Two-sided bounds on the ionization energies of isocyanogen

Isocyanogen, CNCN, is linear, in the order C–N–C′–N′ along z. It has C–N = 1.19 Å, N–C′ = 1.31 Å and C′–N′ = 1.16 Å. Ĥ is the Coulomb Hamiltonian of 8 electrons (18 more are frozen) in 9 orbitals: 8σ² 9σ² 2π⁴ of Hartree–Fock (RHF) in cc-pVDZ, and the lowest 5 of the 7 virtual combinations closest to the STO-3G space. Its rounded integrals define a finite-basis problem, not the continuum one. Energies are in eV, with totals counted from E(RHF) = −184.574 Eh. The Fock levels are 8σ −16.49 (92% on N′), 9σ −14.91 (94% on C), 2π −12.97 (45% on N′), 3π 4.23 (54% on C), 4π 10.22 (37% on C′) and 10σ 11.58 (50% on C′). Percentages are uncertified weights of orbitals on atoms and, below, of vectors in excitations i → a of the RHF determinant (only the largest are listed).

ψ is the lowest of 1386 ¹A₁ states (in C₂v). Bound the vertical ionization energies I₁ ≤ I₂ ≤ …, counted within each symmetry, to ²B₂ and ²A₁ states of CNCN⁺ in the same orbitals, with trial spaces of up to n + 1 holes and n particles (1h, 2h1p, …) and sharp floors under higher levels. Bounds are rounded outwards. Widths are taken from the printed bounds; other table entries, intermediate steps and diagnostics use unrounded values.

As exceptions, the intervals for I + ε and comparisons between bounds come from the printed numbers. In the tables, the Ritz value θ₁ is an upper bound, and so is rounded up.

A converged Temple bound fixes ψ's energy at −2.1878. Counted from there, Ritz values θ_j are upper bounds on I_j. Let W be the Gram matrix of their residuals, with W₁₁ = σ₁². Let β_m be level m + 1, rounded down after an untimed diagonalization and proved by a Cholesky factorization, so that I_(m+1) ≥ β_m. If θ_m < β_m, the eigenvalues of the m×m matrix θ_j δ_jk − W_jk/√((β_m − θ_j)(β_m − θ_k)) are lower bounds on I₁ to I_m (Lehmann; Temple for m = 1).

²B₂ has 1524 states, beginning with 92% 2π hole, 76% 8σ 9σ → 3π, 69% 2π² → 3π and 77% 8σ 9σ → 3π, and β₁ = 19.29, β₂ = 21.40 and β₃ = 21.69. The bare 2π hole has θ = 12.975 + 2.188, and 11% of its variance is from 2h1p terms; its largest part is 27% 2π³ → 4π². At 4h3p, θ₁ = 13.333, θ₂ = 19.555, W₁₁ = 2.008, W₂₂ = 12.60 and |W₁₂| = 0.02604. Temple gives I₁ ≥ 13.333 − 2.008/(19.29 − 13.333) ≈ 12.99. For m = 2 the diagonal is 13.333 − 2.008/8.067 = 13.08 and 19.555 − 12.60/1.845 = 12.73, and the coupling 0.02604/√(8.067×1.845) = 0.00675, so I₁ ≥ 12.72 and I₂ ≥ 13.08.
space | size | ms | θ₁ | σ₁ | I₁ ≥ (m = 1) | I₁ ≥ (m = 2) | I₁ ≥ (m = 3) | I₂ without β₁
1h | 1 | 2 | 15.17 | 7.16 | 2.72 | – | – | –
2h1p | 21 | 6 | 14.81 | 6.58 | 5.14 | – | – | ≤ 22.34
3h2p | 156 | 8 | 13.39 | 2.14 | 12.61 | −3.37 | – | [12.81, 20.19]
4h3p | 552 | 27 | 13.34 | 1.42 | 12.99 | 12.72 | 13.09 | [13.64, 19.56]
5h4p | 1077 | 150 | 13.296 | 0.360 | 13.274 | 13.279 | 13.279 | [19.16, 19.30]
6h5p | 1417 | 340 | 13.2941 | 0.113 | 13.2918 | 13.2924 | 13.2925 | [19.267, 19.295]
At 6h5p, m = 3 is 1.4 times as tight as Temple. At 3h2p, m = 2 is 21 times looser than Temple.

²A₁ has 1524 states, beginning with 78% 9σ hole, 83% 8σ hole, 85% 9σ 2π → 3π and 85% 9σ 2π → 3π, and β₁ = 14.32, β₂ = 18.80 and β₃ = 20.27. The bare 9σ hole has θ = 14.911 + 2.188, and 27% of its variance is from 2h1p terms; its largest part is 30% 9σ 2π² → 4π². At 4h3p, Temple gives I₁ ≥ 13.286 − 1.679²/(14.32 − 13.286) ≈ 10.5.
space | size | ms | θ₁ | σ₁ | I₁ ≥ (m = 1) | I₁ ≥ (m = 2) | I₁ ≥ (m = 3) | I₂ without β₁
1h | 2 | 6 | 17.10 | 9.64 | – | −1038 | – | [−37.36, 18.68]
2h1p | 24 | 9 | 14.95 | 7.61 | – | −0.22 | −783 | [3.99, 15.70]
3h2p | 162 | 10 | 13.57 | 3.72 | −4.76 | 10.01 | −35.51 | [11.21, 14.75]
4h3p | 550 | 32 | 13.29 | 1.68 | 10.56 | 12.77 | 12.88 | [14.06, 14.37]
5h4p | 1080 | 150 | 13.240 | 0.434 | 13.064 | 13.204 | 13.212 | [14.23, 14.34]
6h5p | 1418 | 410 | 13.2367 | 0.124 | 13.2225 | 13.2339 | 13.2345 | [14.3261, 14.3275]
At 4h3p, m = 3 is 6.7 times as tight as Temple.

The best bounds, including those from β, compare with Koopmans' theorem (ε is the Fock level, as rounded) as follows, for the distinct tabulated levels enclosed to within 2 eV:
state | largest part | I | width/I | Koopmans' −ε | I + ε
1 ²A₁ | 78% 9σ hole | [13.2345, 13.2367] | 0.017% | 14.91 | [−1.6755, −1.6733]
1 ²B₂ | 92% 2π hole | [13.2925, 13.2941] | 0.012% | 12.97 | [0.3225, 0.3241]
2 ²A₁ | 83% 8σ hole | [14.3261, 14.3275] | 0.0098% | 16.49 | [−2.1639, −2.1625]
2 ²B₂ | 76% 8σ 9σ → 3π | [19.29, 19.295] | 0.026% | – | –

So 1 ²A₁ lies at least 0.0558 eV below 1 ²B₂, against Koopmans' order.